Three-index conditions on a few orbitals: hydrogen peroxide (HOOH) with O–H at 1.4 Å, (10e, 8o)

The model geometry is C2, with these bond lengths in Å: O1–O2 1.42; O1–H1, O2–H2 0.97. Angle: H1–O1–O2 101°. Dihedral: H1–O1–O2–H2 −117°. From there O1–H1 and O2–H2 are set to 1.4 Å, the pieces moving rigidly. H is the Coulomb Hamiltonian of 10 electrons in the 8 natural orbitals of a ¹A CASSCF/cc-pVDZ solution, with 4 inner orbitals (2 a, 2 b) kept full. This finite model is defined by its integrals in double precision, and its lower bounds say nothing about the continuum.

Orbitals (C2 labels; main atomic weights):
1 (a): mainly s; O 2s 90%, O 2p 9%
2 (b): mainly s; O 2s 84%, O 2p 16%
3 (a): σ(O1–O2); O 2p 99%
4 (b): σ(O–H); O 2p 66%, H 1s 33%
5 (a): σ(O–H); O 2p 60%, H 1s 40%
6 (b): σ*(O–H); H 1s 64%, O 2p 31%
7 (a): σ*(O–H); H 1s 56%, O 2p 39%
8 (b): σ*(O1–O2); O 2p 88%, O 2s 10%

The determinant Φ with occupations |22222000⟩ lies at −150.5953 hartree. E is H's lowest singlet eigenvalue, in millihartree (mEh) from there, and −E will be called the correlation energy. On which orbitals must T1 and T2′ be imposed to mend the DQG lower bound?

Energy bounds are rounded outwards (lower ones down, upper ones up). The gaps and percentages that follow come from the printed numbers.

⟨H⟩ is linear in the one- and two-electron density matrices (the moments), so its minimum under conditions that every state obeys is a lower bound, here certified in interval arithmetic. The minimizing moments are called the optimum. With annihilators a, occupations n = a†a and their total N, ⟨B†B⟩ ≥ 0 for any linear combination B of monomials aa (D), a†a† (Q) or a†a (G). For aaa (T1) or a†aa (T2), the three-electron terms cancel in ⟨B†B + BB†⟩ ≥ 0. T2′ is ⟨B†B + CC†⟩ ≥ 0, where C is of type a†aa and B adds single annihilators to it. The moments are spin-invariant, and obey the sum rules ⟨X(N − 10)⟩ = ⟨XS_z⟩ = 0 for X = 1 or a†a.

Full CI (600 ¹A functions) gives a state Ψ with the leading weights |22222000⟩ 0.863, |22211110⟩ 0.046, |22022002⟩ 0.024, |22220020⟩ 0.014, |22220200⟩ 0.013, |22202200⟩ 0.011 and occupations 1.998, 1.996, 1.933, 1.900, 1.886, 0.108, 0.108, 0.071. Ψ proves E ≤ −170.598 and is numerically exact, so a lower bound's gap to that is its own slack. DQG gives E ≥ −181.37 in 0.3 s, a gap of 10.772 mEh, or 6.3% of the correlation energy.

Restricted to k orbitals, T1 and T2′ are matrices with one row for each operator, or k(2k² − k + 1) spin-adapted rows. The DQG optimum, with (uncertified) occupations 1.996, 1.993, 1.925, 1.896, 1.878, 0.118, 0.115, 0.078, violates them by over 10⁻⁵ on 4 of the 28 pairs, 38 of the 56 triples and 70 of the 70 quadruples of orbitals. An eigenvalue is the least value of a condition's mean square over B with coefficients of norm 1. Each line below adds the conditions on one of the most violated sets to DQG, or on all sets of a size at once, as separate matrices.
orbitals | rows | lowest eigenvalue | E ≥ | DQG gap closed
{3,7} | 14 | −0.0047 | −181.35 | 0.2%
{4,8} | 14 | −0.0036 | −181.35 | 0.2%
{3,5,7} | 48 | −0.0075 | −181.33 | 0.4%
{3,6,7} | 48 | −0.0064 | −181.33 | 0.4%
{4,5,8} | 48 | −0.0059 | −181.25 | 1.1%
{3,5,6,7} | 116 | −0.0093 | −181.28 | 0.8%
{3,5,6,8} | 116 | −0.0091 | −180.56 | 7.5%
{3,4,5,7} | 116 | −0.0079 | −181.26 | 1.0%
{3,5,7,8} | 116 | −0.0078 | −181.23 | 1.3%
all pairs | 392 | – | −181.34 | 0.3%
all triples | 2688 | – | −181.13 | 2.2%
all quadruples | 8120 | – | −179.53 | 17%

Now grow the best of those quadruples, 3 [σ(O1–O2)], 5 [σ(O–H)], 6 [σ*(O–H)] and 8 [σ*(O1–O2)], by adding each time the orbital that exposes the lowest eigenvalue. The DQG optimum violates T1 on the set. Take B₁ = a₈↓a₈↑a₅↑ and B₂ = a₈↑a₆↓a₃↑ (braces are anticommutators).
rounded mean of | Ψ | DQG
{B₁†, B₁} = n₅↑n₈↑n₈↓ + (1−n₅↑)(1−n₈↑)(1−n₈↓) = 1 − n₅↑ − n₈↑ − n₈↓ + n₅↑n₈↑ + n₅↑n₈↓ + n₈↑n₈↓ | 0.0790 | 0.0806
{B₂†, B₂} = n₃↑n₆↓n₈↑ + (1−n₃↑)(1−n₆↓)(1−n₈↑) | 0.0018 | 0.0007
{B₁†, B₂} = −[n₈↑ + (1−n₈↑)]a†₅↑a†₈↓a₆↓a₃↑ = −a†₅↑a†₈↓a₆↓a₃↑ | 0.0076 | 0.0160
In the last column the cross term's size exceeds the Cauchy–Schwarz limit √(0.0806×0.0007) = 0.0075. For B = B₁ − 4B₂, ⟨B†B + BB†⟩ = 0.0806 + 16×0.0007 − 8×0.0160 = −0.0362, against 0.0470 in Ψ.
The DQG optimum violates T2′ on the set. Take B₁ = a†₆↓a₈↑a₅↑ and B₂ = a†₈↓a₈↑a₃↑.
rounded mean of | Ψ | DQG
{B₁†, B₁} = n₅↑(1−n₆↓)n₈↑ + (1−n₅↑)n₆↓(1−n₈↑) = n₆↓ − n₅↑n₆↓ + n₅↑n₈↑ − n₆↓n₈↑ | 0.057 | 0.060
{B₂†, B₂} = n₃↑n₈↑(1−n₈↓) + (1−n₃↑)(1−n₈↑)n₈↓ | 0.002 | 0.000
{B₁†, B₂} = −[n₈↑ + (1−n₈↑)]a†₅↑a†₈↓a₆↓a₃↑ = −a†₅↑a†₈↓a₆↓a₃↑ | 0.008 | 0.016
In the last column B₂ has a mean square of about zero, which by Cauchy–Schwarz leaves no room for such a cross term. For B = B₁ − 3B₂, ⟨B†B + BB†⟩ = 0.060 + 9×0.000 − 6×0.016 = −0.036, against 0.027 in Ψ. With 116 rows on {3,5,6,8} (0.2 s), E ≥ −180.56: 7.5% of the DQG gap is closed.

Adding orbital 1, 2, 4 or 7 would expose an eigenvalue of −0.00091, −0.00097, −0.0094 or −0.0048, so 4 [σ(O–H)] is next. The previous optimum violates T1 on the enlarged set. Take B₁ = a₈↓a₄↑a₃↑ and B₂ = a₈↑a₄↓a₃↑.
rounded mean of | Ψ | optimum
{B₁†, B₁} = n₃↑n₄↑n₈↓ + (1−n₃↑)(1−n₄↑)(1−n₈↓) = 1 − n₃↑ − n₄↑ − n₈↓ + n₃↑n₄↑ + n₃↑n₈↓ + n₄↑n₈↓ | 0.0051 | 0.0042
{B₂†, B₂} = n₃↑n₄↓n₈↑ + (1−n₃↑)(1−n₄↓)(1−n₈↑) | 0.0030 | 0.0024
{B₁†, B₂} = [n₃↑ + (1−n₃↑)]a†₄↑a†₈↓a₈↑a₄↓ = a†₄↑a†₈↓a₈↑a₄↓ | 0.0010 | 0.0046
In the last column the cross term's size exceeds the Cauchy–Schwarz limit √(0.0042×0.0024) = 0.0032. For B = B₁ − B₂, ⟨B†B + BB†⟩ = 0.0042 + 0.0024 − 2×0.0046 = −0.0026, against 0.0061 in Ψ.
The previous optimum violates T2′ on the enlarged set. Take B₁ = a†₄↓a₈↓a₃↑ and B₂ = a†₄↑a₈↑a₃↑.
rounded mean of | Ψ | optimum
{B₁†, B₁} = n₃↑(1−n₄↓)n₈↓ + (1−n₃↑)n₄↓(1−n₈↓) = n₄↓ − n₃↑n₄↓ + n₃↑n₈↓ − n₄↓n₈↓ | 0.0039 | 0.0016
{B₂†, B₂} = n₃↑(1−n₄↑)n₈↑ + (1−n₃↑)n₄↑(1−n₈↑) | 0.0018 | −0.0002
{B₁†, B₂} = −[n₃↑ + (1−n₃↑)]a†₄↑a†₈↓a₈↑a₄↓ = −a†₄↑a†₈↓a₈↑a₄↓ | −0.0010 | −0.0046
The last column's −0.0002 for B₂ is already impossible, and the cross term makes it worse. For B = B₁ + B₂, ⟨B†B + BB†⟩ = 0.0016 − 0.0002 − 2×0.0046 = −0.0078, against 0.0037 in Ψ. With 230 rows on {3,4,5,6,8} (0.3 s), E ≥ −179.97: 13% of the DQG gap is closed.

Adding orbital 1, 2 or 7 would expose an eigenvalue of −0.0016, −0.0020 or −0.011, so 7 [σ*(O–H)] is next. The previous optimum violates T1 on the enlarged set. Take B₁ = a₇↑a₆↑a₃↑, B₂ = a₈↑a₇↑a₅↑ and B₃ = a₈↑a₆↑a₄↑.
rounded mean of | Ψ | optimum
{B₁†, B₁} = n₃↑n₆↑n₇↑ + (1−n₃↑)(1−n₆↑)(1−n₇↑) = 1 − n₃↑ − n₆↑ − n₇↑ + n₃↑n₆↑ + n₃↑n₇↑ + n₆↑n₇↑ | 0.0303 | 0.0352
{B₂†, B₂} = n₅↑n₇↑n₈↑ + (1−n₅↑)(1−n₇↑)(1−n₈↑) | 0.0260 | 0.0278
{B₃†, B₃} = n₄↑n₆↑n₈↑ + (1−n₄↑)(1−n₆↑)(1−n₈↑) | 0.0220 | 0.0156
{B₁†, B₂} = −[n₇↑ + (1−n₇↑)]a†₃↑a†₆↑a₈↑a₅↑ = −a†₃↑a†₆↑a₈↑a₅↑ | 0.0148 | 0.0172
{B₁†, B₃} = [n₆↑ + (1−n₆↑)]a†₃↑a†₇↑a₈↑a₄↑ = a†₃↑a†₇↑a₈↑a₄↑ | 0.0151 | 0.0211
{B₂†, B₃} = [n₈↑ + (1−n₈↑)]a†₅↑a†₇↑a₆↑a₄↑ = a†₅↑a†₇↑a₆↑a₄↑ | 0.0238 | 0.0202
For B = B₁ + 2B₂ − 4B₃, the last column gives ⟨B†B + BB†⟩ = 0.0352 + 4×0.0278 + 16×0.0156 + 4×0.0172 − 8×0.0211 − 16×0.0202 = −0.0272, against 0.0439 in Ψ.
The previous optimum violates T2′ on the enlarged set. Take B₁ = a†₈↓a₈↑a₇↑ and B₂ = a†₄↓a₈↑a₃↑.
rounded mean of | Ψ | optimum
{B₁†, B₁} = n₇↑n₈↑(1−n₈↓) + (1−n₇↑)(1−n₈↑)n₈↓ = n₈↓ + n₇↑n₈↑ − n₇↑n₈↓ − n₈↑n₈↓ | 0.0041 | 0.0051
{B₂†, B₂} = n₃↑(1−n₄↓)n₈↑ + (1−n₃↑)n₄↓(1−n₈↑) | 0.0010 | 0.0011
{B₁†, B₂} = [n₈↑ + (1−n₈↑)]a†₄↓a†₇↑a₈↓a₃↑ = a†₄↓a†₇↑a₈↓a₃↑ | −0.0003 | −0.0043
In the last column the cross term's size exceeds the Cauchy–Schwarz limit √(0.0051×0.0011) = 0.0024. For B = B₁ + B₂, ⟨B†B + BB†⟩ = 0.0051 + 0.0011 − 2×0.0043 = −0.0024, against 0.0045 in Ψ. With 402 rows on {3,4,5,6,7,8} (0.6 s), E ≥ −178.11: 30% of the DQG gap is closed.

Adding orbital 1 or 2 would expose an eigenvalue of −0.0030 or −0.0047, so 2 [mainly s] is next. With 644 rows on {2,3,4,5,6,7,8} (1.5 s), E ≥ −175.74: 52% of the DQG gap is closed.

Orbital 1 [mainly s] comes last. With 968 rows on {1,2,3,4,5,6,7,8} (3.7 s), E ≥ −171.442: 92% of the DQG gap is closed, and 0.844 mEh (0.49% of the correlation energy) is left.

Leaving one orbital out loses part of the full gain, from DQG to T1 and T2′ on all orbitals:
orbital | occupation in Ψ | E ≥ | share of the full gain lost
1 [mainly s] | 1.998 | −175.74 | 43%
2 [mainly s] | 1.996 | −176.49 | 51%
3 [σ(O1–O2)] | 1.933 | −178.91 | 75%
4 [σ(O–H)] | 1.900 | −178.63 | 72%
5 [σ(O–H)] | 1.886 | −178.25 | 69%
6 [σ*(O–H)] | 0.108 | −177.96 | 66%
7 [σ*(O–H)] | 0.108 | −178.12 | 67%
8 [σ*(O1–O2)] | 0.071 | −178.87 | 75%

So 7 of the 8 orbitals, with 67% of the rows, bring 57% of what all 8 gain.